Bose–Hubbard model on the chain at fixed chemical potential: moment bootstrap

Each site of the infinite chain holds any number of bosons, n = b†b. A site has 2 neighbours.
H = −Σ_⟨ij⟩ (b_i†b_j + h.c.) + 3 Σ n_i(n_i − 1) − (5/2) Σ n_i.
Bound e, the lowest energy per site over all particle numbers.

Bounds and proved ranges are rounded outwards (lower ends down, upper ends up). Gaps come from the rounded bounds.

For a first lower bound, dropping (b_i − b_j)†(b_i − b_j) ≥ 0 from every bond leaves 3n(n − 1) − (9/2)n on each site. For n = 0, 1, 2, … this convex function starts 0, −9/2, −3, 9/2, so e ≥ −9/2.

Trial states give the upper bounds −2.927 from a mean-field product with ⟨n⟩ = 1.09 and |⟨b⟩| = 0.84; −3.064 from a product of clusters of 4 sites; −3.082, −3.145, −3.148 and −3.149 from matrix-product states of bond dimension 2, 4, 8 and 12.

The bootstrap works with the moments of a large periodic lattice's ground state, which stays a ground state when averaged over the space group, complex conjugation and the global phase. Let 1 be a neighbour of site 0, and average over the choices. Then
e = −(5/2)⟨n⟩ + 3⟨b†²b²⟩ − 2⟨b₀†b₁⟩.
Minimizing this under constraints that the ground state obeys gives a lower bound. For any operators O, the matrix ⟨O†O′⟩ is positive (positivity), and ⟨[H, O]⟩ = 0 (stationarity). As no O can lower the energy, the matrix G(O, O′) = ½⟨O†[H, O′] + O′†[H, O]⟩ is positive too (stability). For example,
G(b, b) = (5/2)⟨n⟩ − 6⟨b†²b²⟩ + 2⟨b₀†b₁⟩
G(b†, b†) = −5/2 + (19/2)⟨n⟩ + 6⟨b†²b²⟩ − 2⟨b₀†b₁⟩
G(n, n) = 2⟨b₀†b₁⟩
G(b², b²) = −⟨b†²b²⟩ − 12⟨b†³b³⟩ + 4⟨b₀†²b₀b₁⟩
G(b†b², b†b²) = −(7/2)⟨b†²b²⟩ − (31/2)⟨b†³b³⟩ − 6⟨b†⁴b⁴⟩ + 4⟨b₀†²b₀b₁⟩ + 2⟨b₀†³b₀²b₁⟩
G(b†², b†²) = 2 + 76⟨n⟩ + 73⟨b†²b²⟩ + 12⟨b†³b³⟩ − 8⟨b₀†b₁⟩ − 4⟨b₀†²b₀b₁⟩
G(b, b†b²) = −(7/2)⟨b†²b²⟩ − 6⟨b†³b³⟩ + 2⟨b₀†²b₀b₁⟩

The first rung is positivity for the operators 1, b₀², b₀³, and b, b† and n on site 0 and its 2 neighbours. Later rungs add stationarity and stability, which grow with the moments in use, and these groups of operators with their adjoints (not counting any that the first rung has):
hops (16 operators): b_i†b_j, n_j on bonds with an end within two steps
far (24 operators): b within seven steps
two-step (6 operators): b_i†b_k for two-step paths that contain site 0
cubics (70 operators): b_i, n_i b_i, n_i b_j, b_i†b_j² on the hops' bonds
pairs (25 operators): b_i², b_i b_j there
quartics (37 operators): b_i†²b_i², b_i†²b_i b_j, n_i n_j there
integers: ⟨O†(n₀ − m)(n₀ − m − 1)O′⟩ is positive, for m = 0…3 and O of degree 2 or less
Each dual certificate is checked in interval arithmetic. Its residual is controlled by a priori bounds ⟨b†ᵏbᵏ⟩ ≤ 1.8, 1.4, 0.67, 0.50, … for k = 1, 2, …, which follow from G(bᵏ, bᵏ) ≥ 0.

Each row keeps the earlier constraints. Where there was a choice, the first column shows the gap that each candidate would leave, and the best was taken. Gaps to −3.149 are relative to the size of the best trial state's hopping energy, which is 1.39.
gap if added | added | moments | largest matrix | e ≥ | gap | seconds (other candidates excluded)
– | first rung | 7 | 4 | −4.688 | 111% | 0.02
– | stationarity and stability | 10 | 4 | −4.688 | 111% | 0.02
hops 16%, far 111%, two-step 79%, cubics 24%, pairs 111%, quartics 86%, integers 97% | hops | 65 | 20 | −3.371 | 16% | 0.04
far 16%, two-step 15%, cubics 10%, pairs 12%, quartics 8.6%, integers 16% | quartics | 200 | 57 | −3.269 | 8.6% | 0.2
far 8.6%, two-step 6.1%, cubics 6.0%, pairs 8.5%, integers 7.7% | cubics | 656 | 57 | −3.232 | 6.0% | 1
far 5.9%, two-step 4.8%, pairs 6.0%, integers 5.5% | two-step | 708 | 63 | −3.216 | 4.8% | 2
far 4.7%, pairs 4.8%, integers 4.3% | integers | 778 | 63 | −3.209 | 4.3% | 2
far 4.2%, pairs 4.2% | pairs | 851 | 63 | −3.208 | 4.2% | 2
– | far | 956 | 63 | −3.206 | 4.1% | 3
The last rung has 93 stationarity equations. Its gap is 11% without stability, 7.5% without hops, 6.5% without quartics, 5.3% without two-step, 5.3% without cubics, 4.7% without integers, 4.3% without stationarity, 4.2% without pairs and 4.2% without far.

Some optimal moments of the first and last rungs follow. They are uncertified, and quantities at an optimum use their unrounded values. Extremizing a moment on the last rung, with the energy held below the best trial state's, proves a range for it. A dash marks a first-rung moment that isn't in e.
moment | first rung | last rung | proved range
⟨n⟩ | 1.25 | 1.08 | 0.97 to 1.21
⟨b†²b²⟩ | 0.31 | 0.33 | 0.17 to 0.55
⟨b₀†b₁⟩ | 1.25 | 0.75 | 0.58 to 0.90
⟨n₀n₁⟩ | – | 1.07 | 0.87 to 1.34
⟨b†³b³⟩ | – | 0.021 | 0.006 to 0.049
At the last optimum, G(b, b†b²)² ≤ G(b, b) G(b†b², b†b²) reads 0.285² ≤ 2.21 × 0.628. The bounds leave open whether the density is exactly 1. In all, −3.206 ≤ e ≤ −3.149. Fitted to the last rung's moments, the operator A ≈ b₀ + 1.77n₀b₀ − 0.75 Σ_j b_j + 0.04n₀ Σ_j b_j − 0.55 Σ_j n_j b_j has ⟨A†A⟩ = 0.029 before rounding, against 1.1 for its first term alone, so its square is a nearly tight constraint.

With stationarity, stability, hops, quartics and cubics added, at other chemical potentials:
coefficient of Σ n | e ≥ | trial state's e | ⟨n⟩
1/2 | −0.563 | −0.524 | 0.46 to 0.73
−1 | −1.744 | −1.655 | 0.76 to 1.04
−4 | −5.06 | −4.94 | 1.18 to 1.55
−11/2 | −7.33 | −7.17 | 1.44 to 1.81